Zero-point energy of ²⁴Mg¹²C⁻ from local energies

The ⁴Σ⁻ state of ²⁴Mg¹²C⁻, not rotating and with electron spin ignored, is modelled in cm⁻¹ on the whole line by

H = −4.742 d²/dx² + V, V = 9550y² + 100y³ + 400y⁴, y = 1 − e⁻ˣ < 1.

Here x = 1.5(r − 2.204) for a bond length r in Å, and the reduced mass 7.9983 u gives the kinetic coefficient K = 4.742. V was fitted to CCSD(T)/def2-TZVPPD energies from 1.90 to 2.82 Å (rms error 2 cm⁻¹ about its unrounded minimum) and made to keep a single well outside that range; the rounded numbers define H.

Enclose the lowest eigenvalue E₀, and test the spectroscopic formulas for ²⁴Mg¹²C⁻ against it. All claims are about this model, not about experiment.

Bounds, including any figure marked "at least", are rounded outwards (lower ones down, upper ones up). Slacks and percentages come from the printed numbers.

Expanding, V = 9550(x² − 0.9895x³ + 0.6095x⁴ + …). Perturbation theory then gives levels Y₀₀ + ωₑ(v + ½) − ωₑxₑ(v + ½)², with ωₑ = 2√(4.742·9550) = 425.61062, ωₑxₑ = 4.37057 and Dunham's constant Y₀₀ = 0.06816.

A Morse curve D(y − η)² has levels (2v + 1)√(KD)(1 − η) − K(v + ½)². With D = 9553 and η = −6×10⁻⁵, V minus that curve is about −3.439×10⁻⁵ − 1.146y − 3y² + 100y³ + 400y⁴, which is at least −0.06 (lowest at y = −0.187). So

E₀ ≥ √(4.742·9553)·1.00006 − 4.742/4 − 0.06 ≥ 211.60.

For A = d/dx + W(y), H = K A†A + U with U = V − KW² + K(1 − y)dW/dy, so E₀ ≥ min U. A linear W repeats the Morse comparison. A term wy² in W would cancel the 100y³ at w ≈ 0.235, and keeps U bounded below for |w| < √(400/4.742) = 9.18. Take

W = −0.49478 + 44.895y + 0.234y²,
U ≈ 211.7312 − 0.003337y − 8.912y² + 0.3665y³ + 399.7y⁴.

U has minima 211.6815 at y = −0.106 and 211.6816 at y = 0.105, so E₀ ≥ 211.681. That removes 45% of the Morse bound's slack. It is still 0.099 under the best upper bound below, 211.779546. In an uncertified grid solution the discarded K⟨A†A⟩ accounts for 0.00013 cm⁻¹, and the rest is the mean of U above the bound.

From above, take φ = exp(−44.5x − 45e⁻ˣ). Integrating by parts, 90⟨yⁿ⁺¹⟩ = (1 − n)⟨yⁿ⟩ + n⟨yⁿ⁻¹⟩, so ⟨y⟩ = 0.01111, ⟨y²⟩ = 0.0111111111, ⟨y³⟩ = 0.00012346 and ⟨y⁴⟩ = 0.000367627. The kinetic energy is 4.742·44.5/2, and

E₀ ≤ ⟨H⟩ ≈ 105.509500 + 106.111111 + 0.012346 + 0.147051, at most 211.78001.

The local energy Hφ/φ ≈ 212.2 − 52.55y² + 100y³ + 400y⁴ has variance σ² = 0.38892. Also V ≥ 9570(y + 0.0002)² − 1, which puts E₁ above 627.5. Temple's inequality, E₀ ≥ ⟨H⟩ − σ²/(E₁ − ⟨H⟩), then lowers ⟨H⟩ by 0.38892/(627.5 − 211.78001) ≈ 0.000936, to E₀ ≥ 211.77907.

Now multiply φ by a polynomial F(y). Any positive ψ gives Barta's bound E₀ ≥ min Hψ/ψ, which is the factorization with W = −ψ′/ψ; a linear program chooses F for it. Temple's bound uses the F of lowest energy (Ritz's). Each slack is the distance below 211.779546, relative to the anharmonic shift |E₀ − ωₑ/2| = 1.03.

degree ≤ | Barta | slack | Temple | slack | Ritz (upper) | time
0 | 207.4 | 425% | 211.77907 | 0.046% | 211.78001 | 200 ms
2 | 211.66 | 12% | 211.77942 | 0.012% | 211.779598 | 500 ms
4 | barely better | – | 211.779538 | 0.00078% | 211.779548 | 500 ms
6 | 211.7758 | 0.36% | 211.779545 | 9.7×10⁻⁵% | 211.779546 | 800 ms
8 | 211.77943 | 0.011% | 211.779545 | 9.7×10⁻⁵% | 211.779546 | 1.3 s

Barta's certificate for degree ≤ 6 is F = 1 − 0.004753y + 0.04519y² − 0.0417y³ − 0.266y⁴ − 0.196y⁵. Its local energy dips to 211.77591 at y = −0.205, 211.77582 at y = −0.015 and 211.77591 at y = 0.155, while φ has an rms width of 0.10 in y. Sturm's theorem shows that neither F nor (H − 211.7758)(Fφ)/φ has a root with y ≤ 1.

Barta's bound passes Temple's for φ alone at degree 8. For ²⁴Mg¹²C⁻ the best enclosure is 211.779545 ≤ E₀ ≤ 211.779546 cm⁻¹. Hence ωₑ/2 = 212.81 is too high by at least 1.0, ωₑ/2 − ωₑxₑ/4 = 211.7127 is too low by at least 0.066 and ωₑ/2 − ωₑxₑ/4 + Y₀₀ = 211.78083 is too high by at least 0.0012.

Gaps and ratios use the printed bounds unless stated. Intermediate decimals and uncertified values are each rounded from full precision. The final lower bound is the table's at degree 6, and the worked certificates are lower rungs.